Li₄He¹³⁺ as a twisted bow tie: a lower bound from the local energy, built term by term

An electron moves around these fixed nuclei, with positions (x, y, z) in bohr:
  1: charge 2 at (0, 0, 0)
  2: charge 3 at (0.16, 0, 0.348)
  3: charge 3 at (−0.16, 0, 0.348)
  4: charge 3 at (0, 0.16, −0.348)
  5: charge 3 at (0, −0.16, −0.348)
E is the ground-state energy. In atomic units, without the constant repulsion between the nuclei, H = −∇²/2 + V, where V is the sum over the nuclei of −(charge)/(distance from the nucleus). Write Δ for ∇².
A variational calculation with many Gaussians gives E ≈ −30.02 (computed). The task is to prove a lower bound without a basis set.

Terms that are alike share a coefficient, and are written as sums:
  Σ is over all the nuclei
  Σ_A is over nucleus 1
  Σ_B is over nuclei 2, 3, 4 and 5
  Σ_K is over the pairs (2, 3) and (4, 5), 0.32 apart
Inside a sum, a is the electron's distance from the first nucleus and b from the second. So |∇a| = 1 and Δa = 2/a, and c = ∇a·∇b is the cosine of the angle between the directions to the two nuclei. Also r² = x² + y² + z².

The local energy of φ = exp(−S) is
  W = Hφ/φ = V + ΔS/2 − |∇S|²/2.
For any state ψ, integration by parts gives ⟨ψ|H − W|ψ⟩ = ∫|∇ψ − ψ∇φ/φ|²/2 ≥ 0, so E ≥ inf W (Barta's inequality). Here S must be finite inside the region. It may have cusps, but no kink across a surface, which would add a delta function to W. W is concave in the coefficients of S, so optimizing them is a convex problem with one constraint for each configuration, and only a few constraints are active. Adding a multiple of f to S changes W at the rate Δf/2 − ∇S·∇f. It can raise the best bound by at most its coefficient times the sum of these rates, weighted by the active constraints' Lagrange multipliers. Limits are for ε → 0⁺. Where W diverges, the constraint is that its leading coefficient is not negative, and the rates are those of that coefficient. The rates use the printed coefficients. Multipliers and optimized values are only computed. The multipliers add up to 1, apart from those where W diverges, and negligible ones are left out. “Proved” means that W ≥ the bound was verified for all configurations by interval arithmetic on boxes, with 1/r as a coordinate far away, and with each pole bounded through its coefficient. Proved bounds are rounded down, and the gaps and their percentages come from the bounds and E as printed.

Start with S = α Σ_A(a) + β Σ_B(a), a product of orbitals on all the nuclei. W's poles at the nuclei must not be negative, so α ≥ 2 and β ≥ 3. But far away all the ∇a are parallel, so |∇S|² tends to at least 196, and the best bound is only −98. S needs each cusp only near its own nucleus.

Each new term comes from a scan of simple ones, with additive constants sized from the variational calculation. Every candidate in turn is added, with all the coefficients roughly optimized, and one is picked by how close its bound comes to the computed E, with a penalty for a long formula. The other candidates shown are sampled afterwards, favouring those that gain, but leaving out any that beat it or nearly tie. Pairs of the candidates shown are tried too, though some may be skipped. A pair is kept only if it looks clearly better than those tried that include the term picked and have no tiny coefficient. The search also tries dropping a term that it added earlier. These tries are reported only when they are adopted.

Round 1. About 140 candidates are tried for a term γf, including these:
  f = Σ_B(ln(0.3 + a²)), Δf = Σ_B(6/(0.3 + a²) − 4a²/(0.3 + a²)²).
  f = ln(Σ(exp(−3a))), for which, with m for the sum, ∇m = Σ((−3 exp(−3a))∇a), Δm = Σ((9 − 6/a) exp(−3a)) and Δf = Δm/m − |∇m|²/m².
  f = Σ_K((a − b)⁴), Δf = Σ_K(8(a − b)³/a − 8(a − b)³/b + 24(1 − c)(a − b)²).
  f = ln(Σ(1/(0.5 + a))), for which, with m for the sum, ∇m = Σ((−1/(0.5 + a)²)∇a), Δm = Σ(2/(0.5 + a)³ − 2/(a(0.5 + a)²)) and Δf = Δm/m − |∇m|²/m².
With all the coefficients optimized again:
  f | best γ | bound
  Σ_B(ln(0.3 + a²)) | no gain (meaning under about 1% of what is left to gain)
  ln(Σ(exp(−3a))) | −1.9 | −30.7
  Σ_K((a − b)⁴) | −11 | −61.5
  ln(Σ(1/(0.5 + a))) | −6.7 | −33.4
Keep ln(Σ(exp(−3a))), so that S = α Σ_A(a) + β Σ_B(a) + γ ln(Σ(exp(−3a))).
With γ = −1.86, β = 0.34 and α = −0.3, E ≥ −30.71 is proved, which leaves a gap of 0.69 to the computed E.
At the optimum, the active constraints are:
  (1) (0, 0.19, 0.26), 0.26 from nuclei 2 and 3: multiplier 0.41
  (2) (0.14, 0, −0.07), 0.16 from nucleus 1: multiplier 0.32
  (3) (0.22, 0, 0.47), 0.14 from nucleus 2: multiplier 0.27

Round 2. About 100 candidates are tried for a term δf, including these:
  f = Σ_K(ln(a² + b²)), Δf = Σ_K(12/(a² + b²) − 4a²/(a² + b²)² − 4b²/(a² + b²)² − 8abc/(a² + b²)²).
  f = ln(0.1 + r²), Δf = 6/(0.1 + r²) − 4r²/(0.1 + r²)².
  f = ln(0.3 + r²), Δf = 6/(0.3 + r²) − 4r²/(0.3 + r²)².
  f = Σ_K(ln(a + b)), Δf = Σ_K(2/(a(a + b)) + 2/(b(a + b)) − 2(1 + c)/(a + b)²).
  f = ln(Σ(1/(0.5 + a²))), for which, with m for the sum, ∇m = Σ((−2a/(0.5 + a²)²)∇a), Δm = Σ(8a²/(0.5 + a²)³ − 6/(0.5 + a²)²) and Δf = Δm/m − |∇m|²/m².
  f = Σ_A(ln(0.3 + a)), Δf = Σ_A(2/(a(0.3 + a)) − 1/(0.3 + a)²).
One more from the sample is left out, because its weighted sum of rates is unreliable.
With all the coefficients optimized again:
  f | rates at (1), (2), (3) | weighted sum | best δ | bound
  Σ_K(ln(a² + b²)) | 2.7, 6.5, −25 | −3.6 | −0.011 | −30.66
  ln(0.1 + r²) | −0.358, 13.4, −12.9 | 0.66 | 0.016 | −30.67
  ln(0.3 + r²) | 1.1, 5.9, −7.5 | 0.31 | 0.091 | −30.66
  Σ_K(ln(a + b)) | −1.3, 2.4, −14 | −3.5 | −0.064 | −30.52
  ln(Σ(1/(0.5 + a²))) | −0.92, −2.3, 2.6 | −0.41 | −0.92 | −30.31
  Σ_A(ln(0.3 + a)) | −1.4, 5.0, −5.8 | −0.54 | −0.18 | −30.63
Keep ln(Σ(1/(0.5 + a²))), so that S = α Σ_A(a) + β Σ_B(a) + γ ln(Σ(exp(−3a))) + δ ln(Σ(1/(0.5 + a²))).
With δ = −0.9, γ = −1.9, β = 0.08 and α = −0.417, E ≥ −30.32 is proved, which leaves a gap of 0.30.
At the optimum, the active constraints are:
  (1) (0.35, 0, −0.26), 0.39 from nuclei 4 and 5: multiplier 0.43
  (2) (0.1, 0, −0.19), 0.21 from nucleus 1: multiplier 0.27
  (3) (0, 0.12, 0.05), 0.13 from nucleus 1: multiplier 0.17
  (4) (0.21, 0, 0.39), 0.065 from nucleus 2: multiplier 0.13

Round 3. About 90 candidates are tried for a term ηf, including these:
  f = Σ_K((a − b)²), Δf = Σ_K(12 − 4a/b − 4b/a − 4c).
  f = z²/√(0.3 + r²), Δf = −7z²/((0.3 + r²)√(0.3 + r²)) + 3r²z²/((0.3 + r²)²√(0.3 + r²)) + 2/√(0.3 + r²).
  f = Σ_A(ln(0.03 + a²)), Δf = Σ_A(6/(0.03 + a²) − 4a²/(0.03 + a²)²).
  f = Σ_K((a − b)⁴).
With all the coefficients optimized again:
  f | rates at (1), (2), (3), (4) | weighted sum | best η | bound
  Σ_K((a − b)²) | 0.25, 1.8, 0.88, −6.6 | −0.11 | no gain
  z²/√(0.3 + r²) | 0.21, 0.81, 1.6, −3.1 | 0.18 | no gain
  Σ_A(ln(0.03 + a²)) | −14, 15, 33, −16 | 1.6 | 0.0098 | −30.303
  Σ_K((a − b)⁴) | −0.0049, 0.0048, 0.016, −1.2 | −0.15 | −0.52 | −30.276
Keep Σ_K((a − b)⁴), so that S = α Σ_A(a) + β Σ_B(a) + γ ln(Σ(exp(−3a))) + δ ln(Σ(1/(0.5 + a²))) + η Σ_K((a − b)⁴).
With η = −0.5, δ = −0.95, γ = −1.885, β = 0.072 and α = −0.407, E ≥ −30.28 is proved, which leaves a gap of 0.26.
The search went further, but those steps are left out, as each gained little or was not proved.

In all, S = −0.407 Σ_A(a) + 0.072 Σ_B(a) − 1.885 ln(Σ(exp(−3a))) − 0.95 ln(Σ(1/(0.5 + a²))) − 0.5 Σ_K((a − b)⁴)
gives E ≥ −30.28. The gap is 0.87% of the binding energy, −E.